# Bounds from the two-particle reduced Hamiltonian: 6 electrons in 5 orbitals of formyl cyanide

Formyl cyanide (C₂HNO, SMILES O=CC#N, with its heavy atoms numbered from the left). Bond lengths in Å: C2–C3 1.45; C3–N 1.15. We keep 6 electrons in 5 localized RHF/6-31G orbitals, and freeze the other 22. Filled in the mean field: 1 = σ(C2–C3), 2 = sp(N), 3 = π(C3–N). Empty: 4 = σ*(C2–C3), 5 = π*(C3–N).

H = Σ h_pq E_pq + ½ Σ (pq|rs) (E_pq E_rs − δ_qr E_ps), where E_pq = a†_p↑ a_q↑ + a†_p↓ a_q↓. It is defined by these rounded integrals, in units of 5 millihartree, with h_pq = h_qp and (pq|rs) = (qp|rs) = (rs|pq). Any others are zero.
h11 = −576, h22 = −570, h33 = −545, h44 = −342, h55 = −481, h12 = 5, h14 = 49, h24 = 8, h34 = 2, h35 = 24, h45 = −1
(11|11) = 144, (11|22) = 49, (11|33) = 76, (11|44) = 133, (11|55) = 86, (22|22) = 154, (22|33) = 97, (22|44) = 48, (22|55) = 101, (33|33) = 105, (33|44) = 72, (33|55) = 106, (44|44) = 134, (44|55) = 82, (55|55) = 113
(13|13) = 4, (14|14) = 30, (15|15) = 7, (23|23) = 9, (24|24) = 1, (25|25) = 11, (34|34) = 3, (35|35) = 32, (45|45) = 5
(11|12) = 2, (11|14) = −3, (11|24) = 2, (11|35) = 25, (11|45) = −1, (22|12) = −1, (22|14) = −8, (22|24) = −6, (22|35) = −35, (33|12) = −1, (33|14) = −16, (33|24) = −3, (33|34) = −1, (33|35) = −7, (44|12) = 2, (44|14) = 3, (44|24) = 2, (44|35) = 23, (55|12) = −1, (55|14) = −19, (55|24) = −3, (55|34) = −1, (55|35) = −4, (55|45) = −1
(12|14) = 1, (13|15) = 5, (13|23) = −1, (13|25) = −1, (13|34) = −3, (13|45) = −4, (14|24) = 2, (14|35) = −7, (15|25) = −2, (15|34) = −4, (15|45) = −5, (23|25) = −9, (23|45) = 1, (24|35) = 3, (25|34) = 1, (25|45) = 1, (34|45) = 3

Proved bounds are rounded outwards, and the gaps between them come from the printed numbers. Means, estimates and other approximate numbers below are rounded one at a time, so a list of them can miss its exact total in the last digit, and one that shows as zero may just be small. The bounds and gains that are used to compare choices come from unrounded coefficients, so a proof with rounded ones can differ from them. Choices that are combined are tuned again together, so their gains do not simply add.

The aim is to bound the lowest energy E of 6 electrons from below, with a proof that diagonalizes only a two-particle matrix.

## A trial state

H is small enough to diagonalize numerically, so we use the ground state and its energy to choose a short trial state, allowing up to nine configurations and 36 determinants in all. For an upper bound, mix these configurations, where |↑2↓↑↓⟩ means a†_1↑ a†_2↑ a†_2↓ a†_3↓ a†_4↑ a†_5↓ acting on the vacuum, and so on:
φ1 = |22200⟩
φ2 = |22002⟩
φ3 = |02220⟩
φ4 = |↑2↓↑↓⟩ − |↑2↓↓↑⟩ − |↓2↑↑↓⟩ + |↓2↑↓↑⟩
φ5 = |20202⟩
The determinant |22200⟩ has the energy −2·576 − 2·570 − 2·545 + 144 + 154 + 105 + 4·49 + 4·76 + 4·97 − 2·4 − 2·9 = −2117. By the Slater–Condon rules, the lower triangle of ⟨φi|H + 2117|φj⟩ is
φ1: 0
φ2: 32, 182
φ3: 30, 0, 438
φ4: 22, −2, −2, 1136
φ5: 11, 9, 0, 0, 261
Take ψ = 50 φ1 − 8 φ2 − 3 φ3 − φ4 − 2 φ5. Then ⟨ψ|H + 2117|ψ⟩ = −20986 and ⟨ψ|ψ⟩ = 2581, so E ≤ −2117 − 20986/2581 ≤ −2125.13.

## Putting every pair in the lowest pair state

Each of N particles belongs to N − 1 pairs, so H is the sum over all pairs of M/(N − 1), where M = h(1) + h(2) + (N − 1) v(1, 2) is Coleman's reduced Hamiltonian for two particles, and v is the repulsion. If M's lowest eigenvalue is m, then M − m is a sum of projectors on pair states, each of which contributes the square of an operator that removes a pair. There are N(N − 1)/2 pairs, so E ≥ N m/2.

Write s12 for the singlet pair state of orbitals 1 and 2, t12 for their triplets, and so on. The diagonal of M is 2 h_pp + (N − 1)(pp|pp) for s_pp, and h_pp + h_qq + (N − 1)((pp|qq) ± (pq|pq)) for s_pq and t_pq. All eigenvalues below include the off-diagonal elements too, and were bounded in exact arithmetic.

With N = 6 electrons, the diagonal is
s11 −432, s12 −901, s13 −721, s14 −103, s15 −592, s22 −370, s23 −585, s24 −667, s25 −491, s33 −565, s34 −512, s35 −336, s44 −14, s45 −388, s55 −397
t12 −901, t13 −761, t14 −403, t15 −662, t23 −675, t24 −677, t25 −601, t34 −542, t35 −656, t45 −438
Its lowest singlet and triplet eigenvalues are at least −903.36 and −901.82, so E ≥ −3·903.36 = −2710.08.

The same can be done with the 4 holes. The completely filled state has the energy −1182. Holes repel each other as electrons do, and their one-particle matrix is minus the Fock matrix of that state, h′_pq = −h_pq − Σ_r (2 (pq|rr) − (pr|rq)):
h′11 = −215, h′22 = −153, h′33 = −214, h′44 = −423, h′55 = −327, h′12 = −7, h′14 = 29, h′24 = 6, h′34 = 1, h′35 = −40, h′45 = 4

With N = 4 holes, the diagonal is
s11 2, s12 −221, s13 −189, s14 −149, s15 −263, s22 156, s23 −49, s24 −429, s25 −144, s33 −113, s34 −412, s35 −127, s44 −444, s45 −489, s55 −315
t12 −221, t13 −213, t14 −329, t15 −305, t23 −103, t24 −435, t25 −210, t34 −430, t35 −319, t45 −519
Its lowest singlet and triplet eigenvalues are at least −509.65 and −524.15, so E ≥ −1182 − 2·524.15 = −2230.3.

Holes do better, so go on with holes. The bound is still about 105.2 below the upper bound.

## Limits on how the pairs can be distributed

From now on let s12 and t12 also stand for the mean numbers of hole pairs in those states, and n1 for the mean number of holes in orbital 1. Counting pairs gives 3 n1 = 2 s11 + Σ_q (s1q + t1q), over q ≠ 1. The bound lets all 6 pairs sit in one state, which fermions can't do. None of these quantities can be negative:
- 3 − Σ s, summed over all singlet states, which is half the excess of the total spin squared over its least value.
- 1 − n_p + s_pp, 2 − n_p − n_q + 2 s_pq and 6 − 3 n_p − 3 n_q + 2 t_pq, from squaring the operators that add a pair of holes (the D condition).
- n_p − 2 s_pp, n_p + s_pq − t_pq and 3 n_p − 3 s_pq − t_pq, from squaring the operators that flip a spin in p, or move a particle from p to q without or with a spin matrix (the G condition).
Subtracting any positive multiples of them from H only lowers it, and changes only the diagonal of M and a constant. Subtracting x s_pq or x t_pq lowers that element by 3x, and subtracting x n_p lowers each element by x for each of its particles in p.

Optimizing all 71 quantities together shows that they could raise the bound to about −2164.27 (computed, not proved), and we look for a short proof that comes close to that. We add a few quantities at a time, and stop when the rest would close little of the gap to the upper bound.

## Round 1

The bound so far would be reached by about these numbers of pairs, after sharing out any under 0.1 among the rest:
t34 = 0.25, t45 = 5.75
They imply n ≈ (0.00, 0.00, 0.08, 2.00, 1.92), against (0.01, 0.00, 0.05, 1.99, 1.95) in ψ. By itself a quantity can help only if it is negative for these numbers, and it can be used most heavily if it is nearly zero in ψ. Each table has a selection of the quantities not yet subtracted. Of those that are clearly negative, it has up to seven that are most negative compared with their effect on M, and any with Σ s. Of those that are clearly positive, it has the one that is smallest in ψ. The last column is what each quantity would add alone, with the best multiples (computed, not proved).

| quantity | for these numbers | in ψ | gain |
| --- | --- | --- | --- |
| 3 − Σ s | 3.00 | 0.00 | 0.0 |
| 1 − n4 + s44 | −1.00 | 0.00 | 25.5 |
| 1 − n5 + s55 | −0.92 | 0.03 | 42.5 |
| 2 − n3 − n4 + 2 s34 | −0.08 | 0.01 | 0.9 |
| n3 + s34 − t34 | −0.17 | 0.00 | 2.0 |
| 2 − n4 − n5 + 2 s45 | −1.92 | 0.00 | 5.2 |
| n4 + s45 − t45 | −3.75 | 0.06 | 9.8 |
| n5 + s45 − t45 | −3.83 | 0.01 | 10.2 |

Optimizing these together, and leaving out those that add little, leads us to subtract
45.3(3 − Σ s) + 59.9(1 − n4 + s44) + 47.6(1 − n5 + s55) + 22.1(2 − n3 − n4 + 2 s34) + 24.1(n5 + s45 − t45)

This leaves the constant 287.6 to pay, and the diagonal of M becomes
s11 137.9, s12 −85.1, s13 −31, s14 68.9, s15 −103.6, s22 291.9, s23 109, s24 −211.1, s25 15.4, s33 67.1, s34 −304.6, s35 54.5, s44 −323.8, s45 −319.9, s55 −274.9
t12 −221, t13 −190.9, t14 −247, t15 −281.5, t23 −80.9, t24 −353, t25 −186.5, t34 −325.9, t35 −273.4, t45 −341.2
Its lowest singlet and triplet eigenvalues are at least −355.9 and −355.89, so E ≥ −1182 − 2·355.9 − 287.6 = −2181.4.

## Round 2

The bound so far would be reached by about these numbers of pairs, after sharing out any under 0.1 among the rest:
s34 = 0.43, s44 = 1.45, s45 = 1, s55 = 0.1, t34 = 0.89, t45 = 2.13
They imply n ≈ (0.00, 0.00, 0.44, 2.45, 1.11).

| quantity | for these numbers | in ψ | gain |
| --- | --- | --- | --- |
| n3 − 2 s33 | 0.44 | 0.00 | 0.0 |
| n4 − 2 s44 | −0.45 | 0.00 | 13.6 |
| 2 − n1 − n4 + 2 s14 | −0.45 | 0.00 | 9.5 |
| 6 − 3 n1 − 3 n4 + 2 t14 | −1.35 | 0.00 | 17.1 |
| 6 − 3 n2 − 3 n4 + 2 t24 | −1.35 | 0.03 | 13.7 |
| 6 − 3 n3 − 3 n4 + 2 t34 | −0.89 | 0.02 | 11.1 |
| 3 n3 − 3 s34 − t34 | −0.86 | 0.00 | 13.4 |
| 3 n5 − 3 s45 − t45 | −1.80 | 0.02 | 14.9 |

Optimizing these together with the ones subtracted earlier, and leaving out those that add little, leads us to subtract, in all,
59.5(1 − n4 + s44) + 28(6 − 3 n1 − 3 n4 + 2 t14) + 1.8(n5 + s45 − t45)

This leaves the constant 227.5 to pay, and the diagonal of M becomes
s11 170, s12 −137, s13 −105, s14 78.5, s15 −180.8, s22 156, s23 −49, s24 −285.5, s25 −145.8, s33 −113, s34 −268.5, s35 −128.8, s44 −335.5, s45 −352.7, s55 −318.6
t12 −137, t13 −129, t14 −269.5, t15 −222.8, t23 −103, t24 −291.5, t25 −211.8, t34 −286.5, t35 −320.8, t45 −371.9
Its lowest singlet and triplet eigenvalues are at least −377.58 and −377.58, so E ≥ −1182 − 2·377.58 − 227.5 = −2164.66.

## Where the slack is

As we saw, all the quantities together give about −2164.27. They only change the diagonal of M. The full D, Q and G conditions, whose squares also mix different orbitals, would give about −2125.88 with the same limit on the spin (both computed, not proved).

The lower bound is at most 39.53 below the upper bound. Evaluating each nonnegative part in ψ shows where that slack lies.

| part | slack |
| --- | --- |
| 59.5(1 − n4 + s44) | 0.21 |
| 28(6 − 3 n1 − 3 n4 + 2 t14) | 0.07 |
| 1.8(n5 + s45 − t45) | 0.02 |
| the pairs above the lowest eigenvalue of M | 39.24 |
| rounding of the total and of the rows above | −0.01 |

## Result

So −2164.66 ≤ E ≤ −2125.13 is proved for this Hamiltonian. The window is 39.53 wide (about 198 millihartree). Diagonalizing in floating point gives E ≈ −2125.52, which isn't part of the proof.

# The same method for 6 electrons in 5 orbitals of formyl cyanide with its C2–C3 bond stretched to 1.95 Å

Formyl cyanide (C₂HNO, SMILES O=CC#N, with its heavy atoms numbered from the left), with its C2–C3 bond stretched from 1.45 to 1.95 Å. Bond lengths in Å: C3–N 1.15. We keep 6 electrons in 5 localized RHF/6-31G orbitals, and freeze the other 22. Filled in the mean field: 1 = σ(C2–C3), 2 = sp(N), 3 = π(C3–N). Empty: 4 = σ*(C2–C3), 5 = π*(C3–N).

H = Σ h_pq E_pq + ½ Σ (pq|rs) (E_pq E_rs − δ_qr E_ps), where E_pq = a†_p↑ a_q↑ + a†_p↓ a_q↓. It is defined by these rounded integrals, in units of 5 millihartree, with h_pq = h_qp and (pq|rs) = (qp|rs) = (rs|pq). Any others are zero.
h11 = −477, h22 = −555, h33 = −523, h44 = −337, h55 = −460, h12 = 10, h14 = 62, h24 = 11, h35 = 31
(11|11) = 114, (11|22) = 47, (11|33) = 70, (11|44) = 103, (11|55) = 79, (22|22) = 153, (22|33) = 97, (22|44) = 42, (22|55) = 100, (33|33) = 104, (33|44) = 60, (33|55) = 106, (44|44) = 113, (44|55) = 67, (55|55) = 112
(13|13) = 4, (14|14) = 28, (15|15) = 7, (23|23) = 9, (24|24) = 1, (25|25) = 11, (34|34) = 2, (35|35) = 32, (45|45) = 4
(11|12) = 1, (11|14) = −10, (11|24) = 3, (11|35) = 21, (22|12) = −2, (22|14) = −10, (22|24) = −9, (22|35) = −35, (33|12) = −2, (33|14) = −18, (33|24) = −3, (33|35) = −8, (44|12) = 2, (44|14) = 8, (44|24) = 4, (44|35) = 17, (55|12) = −2, (55|14) = −21, (55|24) = −3, (55|35) = −5
(12|14) = 2, (13|15) = 5, (13|23) = −1, (13|25) = −1, (13|34) = −3, (13|45) = −4, (14|24) = 2, (14|35) = −8, (15|25) = −2, (15|34) = −4, (15|45) = −5, (23|25) = −9, (24|35) = 4, (25|34) = 1, (25|45) = 1, (34|45) = 3

The aim is to bound the lowest energy E of 6 electrons from below, with a proof that diagonalizes only a two-particle matrix.

## A trial state

H is small enough to diagonalize numerically, so we use the ground state and its energy to choose a short trial state, allowing up to nine configurations and 36 determinants in all. For an upper bound, mix these configurations, where |↑22↓0⟩ means a†_1↑ a†_2↑ a†_2↓ a†_3↑ a†_3↓ a†_4↓ acting on the vacuum, and so on:
φ1 = |22200⟩
φ2 = |22002⟩
φ3 = |02220⟩
φ4 = |↑2↓↑↓⟩ − |↑2↓↓↑⟩ − |↓2↑↑↓⟩ + |↓2↑↓↑⟩
φ5 = |20202⟩
φ6 = |02022⟩
φ7 = |↑22↓0⟩ − |↓22↑0⟩
φ8 = |2↑↑↓↓⟩ − |2↑↓↓↑⟩ − |2↓↑↑↓⟩ + |2↓↓↑↑⟩
The determinant |22200⟩ has the energy −2·477 − 2·555 − 2·523 + 114 + 153 + 104 + 4·47 + 4·70 + 4·97 − 2·4 − 2·9 = −1909. By the Slater–Condon rules, the lower triangle of ⟨φi|H + 1909|φj⟩ is
φ1: 0
φ2: 32, 172
φ3: 28, 0, 221
φ4: 24, 0, 0, 658
φ5: 11, 9, 0, 0, 253
φ6: 0, 28, 32, 24, 0, 387
φ7: −2, 0, 34, 14, 0, 0, 256
φ8: −14, −16, 0, −6, 2, 0, 2, 980
Take ψ = 100 φ1 − 18 φ2 − 13 φ3 − 4 φ4 − 4 φ5 + 2 φ6 + 2 φ7 + φ8. Then ⟨ψ|H + 1909|ψ⟩ = −112539 and ⟨ψ|ψ⟩ = 10589, so E ≤ −1909 − 112539/10589 ≤ −1919.62.

## Putting every pair in the lowest pair state

All eigenvalues below include the off-diagonal elements too, and were bounded in exact arithmetic.

With N = 6 electrons, the diagonal is
s11 −384, s12 −797, s13 −630, s14 −159, s15 −507, s22 −345, s23 −548, s24 −677, s25 −460, s33 −526, s34 −550, s35 −293, s44 −109, s45 −442, s55 −360
t12 −797, t13 −670, t14 −439, t15 −577, t23 −638, t24 −687, t25 −570, t34 −570, t35 −613, t45 −482
Its lowest singlet and triplet eigenvalues are at least −801.4 and −799.26, so E ≥ −3·801.4 = −2404.2.

The same can be done with the 4 holes. The completely filled state has the energy −1220. Holes repel each other as electrons do, and their one-particle matrix is minus the Fock matrix of that state, h′_pq = −h_pq − Σ_r (2 (pq|rr) − (pr|rq)):
h′11 = −196, h′22 = −149, h′33 = −200, h′44 = −285, h′55 = −302, h′12 = −6, h′14 = 30, h′24 = 3, h′35 = −25

With N = 4 holes, the diagonal is
s11 −50, s12 −204, s13 −174, s14 −88, s15 −240, s22 161, s23 −31, s24 −305, s25 −118, s33 −88, s34 −299, s35 −88, s44 −231, s45 −374, s55 −268
t12 −204, t13 −198, t14 −256, t15 −282, t23 −85, t24 −311, t25 −184, t34 −311, t35 −280, t45 −398
Its lowest singlet and triplet eigenvalues are at least −396.8 and −404.1, so E ≥ −1220 − 2·404.1 = −2028.2.

Holes do better, so go on with holes. The bound is still about 108.6 below the upper bound.

## Limits on how the pairs can be distributed

From now on let s12 and t12 also stand for the mean numbers of hole pairs in those states, and n1 for the mean number of holes in orbital 1. Counting pairs gives 3 n1 = 2 s11 + Σ_q (s1q + t1q), over q ≠ 1. None of these quantities can be negative:
- 3 − Σ s, summed over all singlet states, which is half the excess of the total spin squared over its least value.
- 1 − n_p + s_pp, 2 − n_p − n_q + 2 s_pq and 6 − 3 n_p − 3 n_q + 2 t_pq, from squaring the operators that add a pair of holes (the D condition).
- n_p − 2 s_pp, n_p + s_pq − t_pq and 3 n_p − 3 s_pq − t_pq, from squaring the operators that flip a spin in p, or move a particle from p to q without or with a spin matrix (the G condition).
Subtracting x s_pq or x t_pq lowers that element by 3x, and subtracting x n_p lowers each element by x for each of its particles in p.

Optimizing all 71 quantities together shows that they could raise the bound to about −1963.47 (computed, not proved), and we look for a short proof that comes close to that.

## Round 1

The bound so far would be reached by about these numbers of pairs, after sharing out any under 0.1 among the rest:
t34 = 0.16, t45 = 5.84
They imply n ≈ (0.00, 0.00, 0.05, 2.00, 1.95), against (0.04, 0.00, 0.07, 1.96, 1.93) in ψ. The last column is what each quantity would add alone, with the best multiples (computed, not proved).

| quantity | for these numbers | in ψ | gain |
| --- | --- | --- | --- |
| 3 − Σ s | 3.00 | 0.00 | 0.0 |
| 1 − n4 + s44 | −1.00 | 0.02 | 58.3 |
| 1 − n5 + s55 | −0.95 | 0.03 | 42.7 |
| 2 − n3 − n4 + 2 s34 | −0.05 | 0.04 | 0.1 |
| n3 + s34 − t34 | −0.11 | 0.00 | 1.1 |
| 2 − n4 − n5 + 2 s45 | −1.95 | 0.01 | 2.6 |
| n4 + s45 − t45 | −3.84 | 0.08 | 5.0 |
| n5 + s45 − t45 | −3.89 | 0.04 | 5.0 |

Optimizing these together, and leaving out those that add little, leads us to subtract
49.9(1 − n4 + s44) + 16.9(1 − n5 + s55)

This leaves the constant 66.8 to pay, and the diagonal of M becomes
s11 −50, s12 −204, s13 −174, s14 −38.1, s15 −223.1, s22 161, s23 −31, s24 −255.1, s25 −101.1, s33 −88, s34 −249.1, s35 −71.1, s44 −280.9, s45 −307.2, s55 −284.9
t12 −204, t13 −198, t14 −206.1, t15 −265.1, t23 −85, t24 −261.1, t25 −167.1, t34 −261.1, t35 −263.1, t45 −331.2
Its lowest singlet and triplet eigenvalues are at least −339.29 and −339.27, so E ≥ −1220 − 2·339.29 − 66.8 = −1965.38.

## Where the slack is

As we saw, all the quantities together give about −1963.47. They only change the diagonal of M. The full D, Q and G conditions, whose squares also mix different orbitals, would give about −1920.64 with the same limit on the spin (both computed, not proved).

The lower bound is at most 45.76 below the upper bound.

| part | slack |
| --- | --- |
| 49.9(1 − n4 + s44) | 0.82 |
| 16.9(1 − n5 + s55) | 0.55 |
| the pairs above the lowest eigenvalue of M | 44.39 |

## Result

So −1965.38 ≤ E ≤ −1919.62 is proved for this Hamiltonian. The window is 45.76 wide (about 229 millihartree). Diagonalizing in floating point gives E ≈ −1920.04, which isn't part of the proof.